# Selected configuration interaction with a rigorous bound on everything left out: 5 electrons in 5 orbitals of the vinoxy radical with its C2–O bond stretched to 1.65 Å

The vinoxy radical (C₂H₃O, SMILES [CH2]C=O, with its heavy atoms numbered from the left), with its C2–O bond stretched from 1.23 to 1.65 Å. Bond lengths in Å: C1–C2 1.41. We keep 5 electrons in 5 localized ROHF/6-31G orbitals of the doublet, and freeze the other 18. Filled in the mean field: 1 = σ(C2–O), 2 = π(C1–C2). Half filled: 3 = p(O). Empty: 4 = π*(C1–C2), 5 = σ*(C2–O). The exchange integrals (pq|pq) listed below are rounded up, to keep the repulsion positive.

H = Σ h_pq E_pq + ½ Σ (pq|rs) (E_pq E_rs − δ_qr E_ps), where E_pq = a†_p↑ a_q↑ + a†_p↓ a_q↓. It is defined by these rounded integrals, in millihartree, with h_pq = h_qp and (pq|rs) = (qp|rs) = (rs|pq). Any others are zero.
h11 = −2647, h22 = −1742, h33 = −2237, h44 = −1484, h55 = −1967, h15 = 114, h23 = −143, h24 = 228, h34 = −71
(11|11) = 681, (11|22) = 334, (11|33) = 588, (11|44) = 340, (11|55) = 617, (22|22) = 432, (22|33) = 256, (22|44) = 450, (22|55) = 375, (33|33) = 779, (33|44) = 255, (33|55) = 520, (44|44) = 491, (44|55) = 389, (55|55) = 624
(12|12) = 14, (13|13) = 37, (14|14) = 13, (15|15) = 187, (23|23) = 20, (24|24) = 139, (25|25) = 15, (34|34) = 15, (35|35) = 23, (45|45) = 19
(11|15) = −78, (11|23) = 51, (11|24) = −89, (11|34) = 40, (22|15) = 75, (22|23) = −28, (22|24) = −16, (22|34) = −15, (33|15) = −187, (33|23) = 81, (33|24) = −38, (33|34) = 68, (44|15) = 85, (44|23) = −33, (44|24) = −1, (44|34) = −20, (55|15) = −9, (55|23) = 32, (55|24) = −107, (55|34) = 34
(12|13) = 11, (12|14) = −11, (12|25) = 12, (12|35) = −5, (12|45) = −14, (13|14) = −2, (13|35) = −26, (13|45) = −8, (14|25) = −12, (14|35) = −1, (14|45) = 14, (15|23) = −35, (15|24) = −41, (15|34) = −25, (23|24) = −17, (23|34) = 14, (24|34) = −25, (25|35) = 2, (25|45) = −15, (35|45) = 4

Proved bounds are rounded outwards, and the gaps between them come from the printed numbers. Means, estimates and other approximate numbers below are rounded one at a time, so a list of them can miss its exact total in the last digit, and one that shows as zero may just be small.

Let E be the lowest energy of 5 electrons with total spin 1/2. Diagonalizing H among a few configurations gives an upper bound, and second-order perturbation theory estimates what the others add. The aim is to turn that estimate into a lower bound, without using any matrix element between two of the others. Write n1 = E_11, T12 = E_12 + E_21 and so on.

## A cheap bound that depends only on the occupations

Let δn = n − (2, 2, 1, 0, 0), and let X_pq be δn_p for p = q and T_pq for p < q. Let W = ½ Σ (pq|rs) X_pq X_rs, summed over p ≤ q and r ≤ s. Then H − W is a one-electron operator, which is h plus the mean field's Hartree potential, less its Hartree energy and the self-interaction ½ Σ (pr|rq) E_pq:
H − W = −7364.5 − 495 δn1 − 264 δn2 − 207 δn3 + 12.5 δn4 + 103 δn5 − 35.5 T15 − 36.5 T23 − 5.5 T24 + 30.5 T34
Completing the square on each T in W leaves a screened repulsion between the δn alone. Rounded, with its diagonal lowered until an exact Cholesky factorization shows that W − W′ is a sum of squares, it is
W′ = 265 δn1² + 189.5 δn2² + 193.5 δn3² + 213.5 δn4² + 258.5 δn5² + 392 δn1 δn2 + 395 δn1 δn3 + 416 δn1 δn4 + 508 δn1 δn5 + 378 δn2 δn3 + 394 δn2 δn4 + 393 δn2 δn5 + 395 δn3 δn4 + 398 δn3 δn5 + 422 δn4 δn5
Squaring a_p ± a_q and its adjoint shows that ±T_pq is at most n_p + n_q, at most 4 − n_p − n_q, and so at most 2. Bound each T in H − W by the first of these if the mean field puts fewer than two electrons in p and q, by the second if it puts more, and otherwise by 2. Then H ≥ M, where
M = −7513.5 − 495 δn1 − 227.5 δn2 − 201 δn3 − 18 δn4 + 103 δn5 + W′

From here on, write the occupations in a row, and measure energies from that of the mean-field determinant 22100, which is −6963. M is −550.5 there, so it is a poor bound by itself. But it is positive for most occupations, and only twelve of the 51 ways to occupy the orbitals with this spin have M ≤ 0:
22100: −550.5, 22010: −355.5, 22001: −192.5, 21200: −519, 21110: −332, 21101: −165, 21020: −121, 20210: −298.5, 20201: −127.5, 20120: −95.5, 12200: −193, 12110: −11

## Completing the square on the coupling

Let P project on some chosen occupations, with all their spin couplings, and Q on the rest. Take an energy L below the M of all the rest, and let D = Q (M − L) Q and C = Q H P. Then
H − L = (D + C)† D⁻¹ (D + C) + Q (H − M) Q + [P (H − L) P − C† D⁻¹ C].
The first two terms are nonnegative, so E ≥ L whenever the small matrix in brackets is. That matrix is second-order perturbation theory, with M in its denominators in place of the true energies. In each round below, the matrix in brackets was checked to be positive in exact arithmetic, and the upper bound, which is the lowest eigenvalue of PHP rounded up, was checked too. We stop if the two bounds differ by less than 1 millihartree plus 12% of the upper bound's size. Start with P as the occupations just listed.

## Round 1

P has 15 states. The upper bound is −35.6, and the highest L that works is −199.1. The lowest eigenvector x of the matrix in brackets has its main weights of about 0.25 on 22100, 0.65 on 21200, 0.04 on 21110 and 0.04 on 20210.
For the main occupations outside P, the table shows the length v of the part of Hx that has them, the mean energy H̄ of that part, and how much it lowers the energy of x in perturbation theory and in the bound. The table has up to ten of them, those for which its last column is largest.

| occupations | v | H̄ | M | v²/(H̄ − L) | v²/(M − L) |
| --- | --- | --- | --- | --- | --- |
| 21002 | 20.5 | 781 | 297 | 0.4 | 0.8 |
| 12101 | 38.5 | 779 | 63 | 1.5 | 5.7 |
| 12011 | 39.0 | 1480 | 261 | 0.9 | 3.3 |
| 11201 | 305.2 | 1058 | 96.5 | 74.1 | 315.1 |
| 11111 | 66.6 | 1193 | 286.5 | 3.2 | 9.1 |
| 10211 | 117.4 | 1337 | 322 | 9.0 | 26.4 |
| 02102 | 94.4 | 1343 | 707.5 | 5.8 | 9.8 |
| 01202 | 150.9 | 1477 | 743 | 13.6 | 24.2 |
| 01112 | 38.1 | 1546 | 936 | 0.8 | 1.3 |
| 00212 | 37.2 | 1762 | 973.5 | 0.7 | 1.2 |

Summed over everything outside P, with unrounded values, the energy of x is lowered by about 110.8 in perturbation theory and by 398.6 in the bound.
In the table, the difference is largest for 11201, so move that into P.

## Round 2

P has 17 states. The upper bound is −38.9, and the highest L that works is −110.1. The lowest eigenvector x of the matrix in brackets has its main weights of about 0.85 on 22100, 0.04 on 22010, 0.04 on 21110 and 0.03 on 20120.

| occupations | v | H̄ | M | v²/(H̄ − L) | v²/(M − L) |
| --- | --- | --- | --- | --- | --- |
| 20102 | 11.1 | 1053 | 330.5 | 0.1 | 0.3 |
| 12101 | 29.1 | 509 | 63 | 1.4 | 4.9 |
| 12011 | 99.5 | 1480 | 261 | 6.2 | 26.7 |
| 11111 | 72.6 | 1170 | 286.5 | 4.1 | 13.3 |
| 11021 | 43.5 | 1814 | 500.5 | 1.0 | 3.1 |
| 10211 | 47.1 | 1338 | 322 | 1.5 | 5.1 |
| 02102 | 170.0 | 1343 | 707.5 | 19.9 | 35.3 |
| 02012 | 39.3 | 2107 | 908.5 | 0.7 | 1.5 |
| 01112 | 38.3 | 1540 | 936 | 0.9 | 1.4 |
| 00122 | 33.6 | 1969 | 1182.5 | 0.5 | 0.9 |

Summed over everything outside P, with unrounded values, the energy of x is lowered by about 37.0 in perturbation theory and by 93.7 in the bound.
In the table, the difference is largest for 12011, 11111 and 02102, so move those into P.

## Round 3

P has 25 states. The upper bound is −64.9, and the highest L that works is −85.5. The lowest eigenvector x of the matrix in brackets has its main weights of about 0.84 on 22100, 0.02 on 21200, 0.04 on 21110, 0.02 on 20210, 0.04 on 20120 and 0.02 on 02102.

| occupations | v | H̄ | M | v²/(H̄ − L) | v²/(M − L) |
| --- | --- | --- | --- | --- | --- |
| 21002 | 8.6 | 781 | 297 | 0.1 | 0.2 |
| 20102 | 9.4 | 1053 | 330.5 | 0.1 | 0.2 |
| 12101 | 42.9 | 601 | 63 | 2.7 | 12.4 |
| 11021 | 24.4 | 1815 | 500.5 | 0.3 | 1.0 |
| 10211 | 62.6 | 1338 | 322 | 2.8 | 9.6 |
| 10121 | 14.7 | 1320 | 528 | 0.2 | 0.4 |
| 01202 | 10.4 | 1477 | 743 | 0.1 | 0.1 |
| 01112 | 50.7 | 1577 | 936 | 1.5 | 2.5 |
| 00212 | 19.9 | 1762 | 973.5 | 0.2 | 0.4 |
| 00122 | 61.6 | 1969 | 1182.5 | 1.8 | 3.0 |

Summed over everything outside P, with unrounded values, the energy of x is lowered by about 9.9 in perturbation theory and by 30.1 in the bound.
In the table, the difference is largest for 12101 and 10211, so move those into P.

## Round 4

P has 29 states. The upper bound is −67.8, and the highest L that works is −73.7. The lowest eigenvector x of the matrix in brackets has its main weights of about 0.88 on 22100, 0.02 on 21110, 0.05 on 20120 and 0.02 on 02102.

Summed over everything outside P, with unrounded values, the energy of x is lowered by about 3.6 in perturbation theory and by 6.7 in the bound.
The two bounds are now close, so stop here.

## Result

So −7036.7 ≤ E ≤ −7030.8 is proved for this Hamiltonian. The window is 5.9 millihartree wide, against the 67.8 by which the upper bound lies below the mean-field determinant. Diagonalizing in floating point gives E ≈ −7033.9, which isn't part of the proof.